The 1sσ level of NH⁷⁺ at R = 1.2 bohr

An electron in ℝ³ has H = −½Δ − 7/r_A − 1/r_B in atomic units, with A and B fixed 1.2 apart. In ξ = (r_A+r_B)/1.2 and η = (r_B−r_A)/1.2, 1sσ has axial angular momentum m = 0, no node in ξ and no node in η. We enclose the 1sσ eigenvalue E.

Bounds are rounded outwards (lower ones down, upper ones up). Gaps and percentages come from the printed numbers, unless stated otherwise.

At R = 0 the level is the 1s state of charge 8, at −32. At large R, 1sσ becomes A's n = 1 parabolic state with n₁ = 0, n₂ = 0, at −49/2. The multipole series −49/2 − 1/R estimates −25.33333, without proof.

With E = −(25/18)p², 2r_Ar_B(H−E) splits into
X = −∂(ξ²−1)∂ + p²(ξ²−1) − 9.6ξ on ξ > 1 and Y = −∂(1−η²)∂ + p²(1−η²) − 7.2η on |η| < 1.
Let α be X's lowest eigenvalue, and β Y's lowest. Both grow with p, and they cancel at the p of 1sσ. So any p and λ with α ≥ λ ≥ −β prove E ≥ −(25/18)p², and the reverse inequalities prove the reverse.

For a lower bound take p = 4.32 and λ = −1.1, and put ν = 9.6/2p = 10/9 and x = 8.64(ξ−1). Expand in Laguerre functions, f = e^(−x/2) Σ cₖLₖ(x). X is the diagonal 17.28(k+1/2) − ν(ν−1) − 9.6, plus D†D with D = x d/dx + x/2 − 1/9. D†D is a sum of squares that link neighbouring k. Dropping the squares that reach k ≥ 2 can only lower X + 1.1. It leaves a diagonal tail ≥ 34.5 and this form, exact in the proof and rounded here:
0.01654c₀² + 17.30c₁² + (0.1111c₀ + c₁)².
Gaussian elimination, here and below on the exact form, gives the pivots 0.0289 (c₀), 17.9 (c₁). Each negative one counts an eigenvalue under λ, and with no negative pivot, α ≥ −1.1.

On series Σ (2l+1)uₗPₗ(η) of Legendre polynomials, Y − 1.1 has the form Σ [(2l+1)(l²+l−8.3)uₗ² + 7.2(l+1)(uₗ−uₗ₊₁)² + 18.6624(l+1)(l+2)(uₗ−uₗ₊₂)²/(2l+3)]. Dropping the squares that reach l ≥ 6 leaves a tail ≥ 33.7 and this symmetric 6×6 band matrix:
l | diagonal | to l+1 | to l+2 | pivot
0 | 11.34 | −7.2 | −12.44 | 11.3
1 | 25.09 | −14.4 | −22.39 | 20.5
2 | 68.93 | −21.6 | −31.99 | 31.1
3 | 140.2 | −28.8 | −41.47 | 47.8
4 | 202.1 | −36 | – | 48.0
5 | 316.2 | – | – | 63.3
With no negative pivot, β ≥ 1.1 and E ≥ −(25/18)(4.32)² ≥ −25.92.

For an upper bound keep every square, but set the coefficients with k ≥ 2 or l ≥ 6 to zero, which can only raise α and β. At p = 4.25, λ = −1.2 and ν = 96/85, X + 1.2 gives
−0.04616c₀² + 16.95c₁² + (0.1294c₀ + c₁)² + (−0.8706c₁)²,
which is about −0.029 at (c₀, c₁) = (1, 0), so α < −1.2. Y − 1.2 gives Σ [(2l+1)(l²+l−8.4)uₗ² + 7.2(l+1)(uₗ−uₗ₊₁)² + 18.0625(l+1)(l+2)(uₗ−uₗ₊₂)²/(2l+3)], which is about −31 at (u₀, u₁, u₂, u₃, u₄, u₅) = (22, 17, 10, 5, 2, 1). So β < 1.2 and E < −25.08.

Keeping N Laguerre and L Legendre terms, and tuning p, gives these bounds on E. The spreads are the distances between the two bounds on α, and on β, at the true p.
N | L | α spread | β spread | lower | upper | gap/(−E) | time
0 | 0 | – | – | −95.2 | none | – | 5 ms
2 | 2 | 3×10⁻⁵ | 12 | −78.5 | −16.4 | 245% | 7 ms
2 | 4 | 3×10⁻⁵ | 3 | −37.7 | −24.1 | 54% | 7 ms
2 | 6 | 3×10⁻⁵ | 0.1 | −25.73 | −25.29 | 1.7% | 7 ms
2 | 8 | 3×10⁻⁵ | 0.002 | −25.3385 | −25.3334 | 0.020% | 6 ms
2 | 10 | 3×10⁻⁵ | 7×10⁻⁶ | −25.33393 | −25.33380 | 0.00051% | 7 ms
3 | 12 | 3×10⁻⁷ | 1×10⁻⁸ | −25.33381410 | −25.33381318 | 3.6×10⁻⁶% | 7 ms
The first row, with no squares, solves 2p + 4.8/p − 23.04/p² = 16.8. With long cuts but one whole group of squares omitted, the bound is −61.0 without p²(1−η²) (141% too low), −28.1 without 7.2(1−η) (11% too low) and −25.376 without D†D (0.17% too low). The estimate −25.33333 was 0.0019% too high.

Uncertified, the eigenfunctions of X and Y for 1sσ have ⟨ξ⟩ = 1.119, ⟨ξ²⟩ = 1.265, ⟨η⟩ = 0.880 and ⟨η²⟩ = 0.789. So ⟨1/r_A⟩ = (5/3)(1.119 + 0.880)/(1.265 − 0.789) = 7.00, ⟨1/r_B⟩ = (5/3)(1.119 − 0.880)/(1.265 − 0.789) = 0.837. Their unrounded values give ⟨−½Δ⟩ = 24.5 and, by the virial theorem, dE/dR = 0.70.

Stretching NH⁷⁺ in 1sσ, cuts that reach a gap of 0.01% before rounding give:
R | p | N | L | E
0.6 | 2.2 | 2 | 7 | [−26.175, −26.173]
1.2 | 4.3 | 2 | 9 | [−25.335, −25.333]
2 | 7.1 | 2 | 11 | [−25.001, −25.000]
3 | 11 | 2 | 13 | [−24.834, −24.833]
5 | 18 | 2 | 16 | [−24.702, −24.699]
10 | 35 | 2 | 22 | [−24.602, −24.599]